A moment bootstrap for the spinless t–V model on the square lattice at n = 1/2

Spinless fermions move on an infinite two-dimensional lattice. The bond vectors, in the lattice basis, are (1,0), (0,1). Each site has four bonds.

  H = Σ_bonds [−t T_ij + V q_i q_j],

with T_ij = c†_i c_j + h.c. and q_i = n_i − ½. Here t = 1 and V = 1.5. There are n = 1/2 fermions per site, and e is the ground-state energy per site. Which families of operators raise the lower bound on e most?

Bounds on e are rounded outwards (lower ones down, upper ones up), and a tiny safety margin can shift even round values. Gaps and percentages come from the rounded bounds.

For any operators O_a, the matrix ⟨O_a† O_b⟩ is positive semidefinite. The expectation values (moments) of a ground state averaged over the symmetries of H, particle–hole included, obey this. So the least energy of all symmetric moments that do, and that have the given density, is a lower bound, which a sum of squares certifies. Sites are named by position, so 10 is the site at (1,0). The equation of motion
  [c(11), H] = −[c(01) + c(10) + c(12) + c(21)] + 1.5 [q(01) + q(10) + q(12) + q(21)] c(11)
suggests which O to try.

Positive density matrices on single bonds, kept throughout, give e ≥ −2.7501. At that optimum the amplitudes g = ⟨c†_i c_j⟩ around a site have Σg² = 4 × 0.500² ≈ 1.000, above Pauli's limit ⟨n⟩(1 − ⟨n⟩) = 0.500 × 0.500 ≈ 0.250. Operators are taken from windows: those of radius 0 to 4, counted in bonds, around the sites 00 01 10 hold 3, 10, 21, 36 and 55 sites. Taking as O every c_i and c†_i in the largest window gives −1.5794. With windows of radius 0, 1, 2, 3 and 4 this bound is −2.1643, −1.6426, −1.6036, −1.5878 and −1.5794.

Upper bounds come from trial states. Uncorrelated sites, filled at random, have energy 0. A Hartree–Fock state in a doubled cell (densities that differ by up to 0.77 on equivalent sites) gives e ≤ −1.1065. Separate strips holding 9/10 of the bonds, in matrix-product states of bond dimension 50, give e ≤ −1.0380. A gap is the distance from a lower bound to −1.1065, relative to the energy 1.1065 gained over the uncorrelated sites.

Each round now tries every remaining family and keeps the best. One-site operators fill the window of radius 4, and the others that of radius 3, which has 56 bonds. Here a pair i, j is a bond; l is two bonds from i. Adjoints are included. The 6-site ρ is the density matrix of the sites 00 01 02 10 11 12. Trials above a size limit were skipped. Each entry is the rise of the rounded lower bound, in percent of the distance 0.4729 from −1.5794 to the upper bound, and 0 stands for anything under 0.05.
family | new moments at first | round 1 | round 2
{n_i, c†_i c_j} | 128 | 44.4 | 2.7
c_i c_j | 49 | 0 | 0
q_i c_j | 116 | 87.4 | kept
q_i q_j | 49 | 0 | 0
c†_i c_l | 253 | 0 | 0
q_i c_l | 274 | 0 | not tried
6-site ρ | 78 | 62.1 | 0.2
Most of what 6-site ρ offered in round 1 is also supplied by q_i c_j. Most of what {n_i, c†_i c_j} offered in round 1 is also supplied by q_i c_j.

In the ladder each row adds to those above it. The last columns are some uncertified means at one optimum. Sums and limits use their unrounded values.
added | moments | largest matrix | seconds for this solve alone | lower bound | gap | T_ij | q_i q_j | Σg² | Pauli's limit
bonds only | 2 | 2 | <0.1 | −2.7501 | 149% | 1.000 | −0.250 | 1.000 | 0.250
c_i | 16 | 55 | <0.1 | −1.5794 | 43% | 0.415 | −0.250 | 0.172 | 0.250
q_i c_j | 132 | 167 | 0.5 | −1.1662 | 5.4% | 0.337 | −0.164 | 0.114 | 0.250
{n_i, c†_i c_j} | 256 | 168 | 0.9 | −1.1536 | 4.3% | 0.331 | −0.164 | 0.110 | 0.250

From the bound −1.1536 after round 2, leaving out c_i costs 0.2572; q_i c_j costs 0.2160; {n_i, c†_i c_j} costs 0.0126.

The gap 0.0471 of the best bound splits among the terms of H by the difference of their uncertified means:
term | coefficient per site | mean in the bound | in the best trial state | part of the gap
T_ij | −2 | 0.3314 | 0.2997 | 0.063
q_i q_j | 3 | −0.1636 | −0.1690 | −0.016

Result: −1.1536 ≤ e ≤ −1.1065, a gap of 4.3%.